Lower bounds from spin-reflection positivity for dodecahexaene in the Pariser–Parr–Pople model

The molecule is C₁₂H₁₄, with the SMILES C=CC=CC=CC=CC=CC=C. Its 12 carbons, numbered in that order, have one π orbital each, and the 11 bonds are 1–2–…–12. The Hamiltonian is H = −Σ tᵢⱼhᵢⱼ + U Σ nᵢ↑nᵢ↓ + Σ Vᵢⱼ(nᵢ − 1)(nⱼ − 1), where hᵢⱼ = Σσ (c†ᵢσ cⱼσ + h.c.) hops along a bond. The hopping tᵢⱼ is 2.2 eV on 2–3, 4–5, 6–7, 8–9 and 10–11, and 2.6 eV on the other bonds, with U = 11.13 eV. The geometry is idealized as flat, with bonds of 1.4 Å and 120° angles; 1–2–3–4, 2–3–4–5, 3–4–5–6, 4–5–6–7, 5–6–7–8, 6–7–8–9, 7–8–9–10, 8–9–10–11 and 9–10–11–12 are trans. The last sum has each pair of atoms once. At r Å apart, Vᵢⱼ is the Mataga–Nishimoto form U/(1 + Ur/14.4) rounded to 0.01 eV, which at the shortest distances gives 5.35 eV at 1.40 Å, 3.87 eV at 2.425 Å and 2.88 eV at 3.70 Å.

E(M) is the lowest energy of this finite lattice model with 12 π electrons and Sᶻ = M, that is, with total spin at least M. We certify these energies and the spin gap.

Bounds are rounded outwards (lower ones down, upper ones up), unless marked ≈. Differences and percentages come from the printed numbers, and errors marked < are rounded up.

Atoms 1, 3, 5, 7, 9 and 11 form one sublattice, against six in the other, and we start from half the difference, M = 0. Exchange particles and holes for the down spins, with a sign on one sublattice. A state becomes a 924×924 matrix W, indexed by the occupations a of six up electrons and b of six down holes. H acts as L(W) = TW + WT + D∘W, where T is the spinless hopping, ∘ multiplies entries, and D(a, b) = ½Σᵢⱼ Vᵢⱼ(aᵢ − bᵢ)(aⱼ − bⱼ) with Vᵢᵢ = 11.13 eV. Moving one electron from atom 1 to 2 costs D = 11.13 − 5.35 = 5.78 eV. The matrix V has no eigenvalue below 4.97 eV, so the cross term −a·Vb is minus a Gram matrix.

Replacing a Hermitian W by |W| can't raise that term and changes no other, so some lowest state has W₀ ⪰ 0 (Lieb). If W ≻ 0 and L(W) ⪰ eW, then E(0) tr(W₀W) = tr(W₀L(W)) ≥ e tr(W₀W). This matrix form of Barta's bound needs only 924×924 factorizations for 853,776 amplitudes. The Hückel levels are ±4.663, ±4.262, ±3.620, ±2.782, ±1.812 and ±0.852 eV. W = 1 has L(W) = 2T, so the lowest six give e ≈ 2×(−17.991) = −35.982 eV. The best determinant found gives −18.73743 eV and a converged Lanczos vector −21.72745 eV. Errors below are measured from the latter, as shares of the correlation energy between the two, 2.99002 eV.

The matrix exp(−βT) is a projected spin-density-wave state, and multiplying its entries by exp(−gD), a Jastrow factor, keeps it positive (β and g are in 1/eV). With tr W² = 1 and δ = 10⁻⁷ added to the diagonal, the largest e and the Rayleigh quotient bracket E(0) (a dash is below −100):

β | g = 0 | g = 0.02 | g = 0.05 | g = 0.07 | g = 0.1
0.15 | [−25.9, −15.0] | [−26.6, −14.0] | [−27.7, −12.6] | [−28.3, −11.6] | [−29.3, −10.1]
0.3 | [−65, −19.2] | [−28.3, −19.2] | [−23.8, −18.5] | [−24.6, −17.8] | [−25.7, −16.4]
0.4 | [–, −19.5] | [−64, −20.0] | [−23.2, −20.1] | [−23.3, −19.7] | [−24.5, −18.7]
0.7 | [–, −18.7] | [–, −19.9] | [−47, −21.04] | [−28.2, −21.31] | [−24.5, −21.05]
1.5 | [–, −17.7] | [–, −19.1] | [−81, −20.6] | [−63, −21.19] | [−48, −21.32]
3 | [–, −17.5] | [–, −19.0] | [–, −20.5] | [−81, −21.08] | [−61, −21.24]

The best lower bound here, at β = 0.4 and g = 0.05, errs by 49%, and the best upper bound, at β = 1.5 and g = 0.1, by 14%. The latter state's own lower bound is worse than that of W = 1. Lanczos vectors grown from W = 1 needn't be positive, so δ is tuned for their lower bounds.

steps | least eigenvalue of W | δ | E(0) ≥ | error | E(0) ≤ | error
4 | −0.04 | 0.1 | −28.20 | 216% | −16.936 | 160%
8 | −0.01 | 0.1 | −24.77 | 102% | −21.003 | 24%
12 | −0.009 | 0.1 | −28.52 | 227% | −21.669 | 2.0%
16 | −0.002 | 0.03 | −28.58 | 229% | −21.7240 | 0.12%
24 | −4×10⁻⁵ | 3×10⁻⁴ | −23.17 | 48% | −21.72744 | 0.00033%
32 | −10⁻⁶ | 10⁻⁵ | −22.17 | 15% | −21.72745 | <0.0004%

After 85 Lanczos steps, W's eigenvalues begin 0.818, 0.279, 0.241, 0.208 and 0.183, and 50 of the 924 are below 10⁻⁷. With δ = 10⁻⁹ it proves −21.72748 ≤ E(0) ≤ −21.72745 eV, in 12 s. Other sectors go the same way.

M | size of W | free electrons | E(M) ≥ | E(M) ≤ | E(M) − E(M − 1)
0 | 924 | −35.982 | −21.7275 | −21.7274 | –
1 | 792 | −34.278 | −20.3190 | −20.3189 | [1.4084, 1.4086]
2 | 495 | −30.654 | −17.9219 | −17.9218 | [2.3970, 2.3972]
3 | 220 | −25.090 | −14.4222 | −14.4221 | [3.4996, 3.4998]
4 | 66 | −17.850 | −10.0682 | −10.0680 | [4.3539, 4.3542]
5 | 12 | −9.326 | −5.1665 | −5.1664 | [4.9015, 4.9018]
6 | 1 | 0.000 | 0.0000 | 0.0000 | [5.1664, 5.1665]

So the ground state is a singlet, and the lowest state of higher spin is 1.4084 to 1.4086 eV above it, against 1.704 eV for free electrons.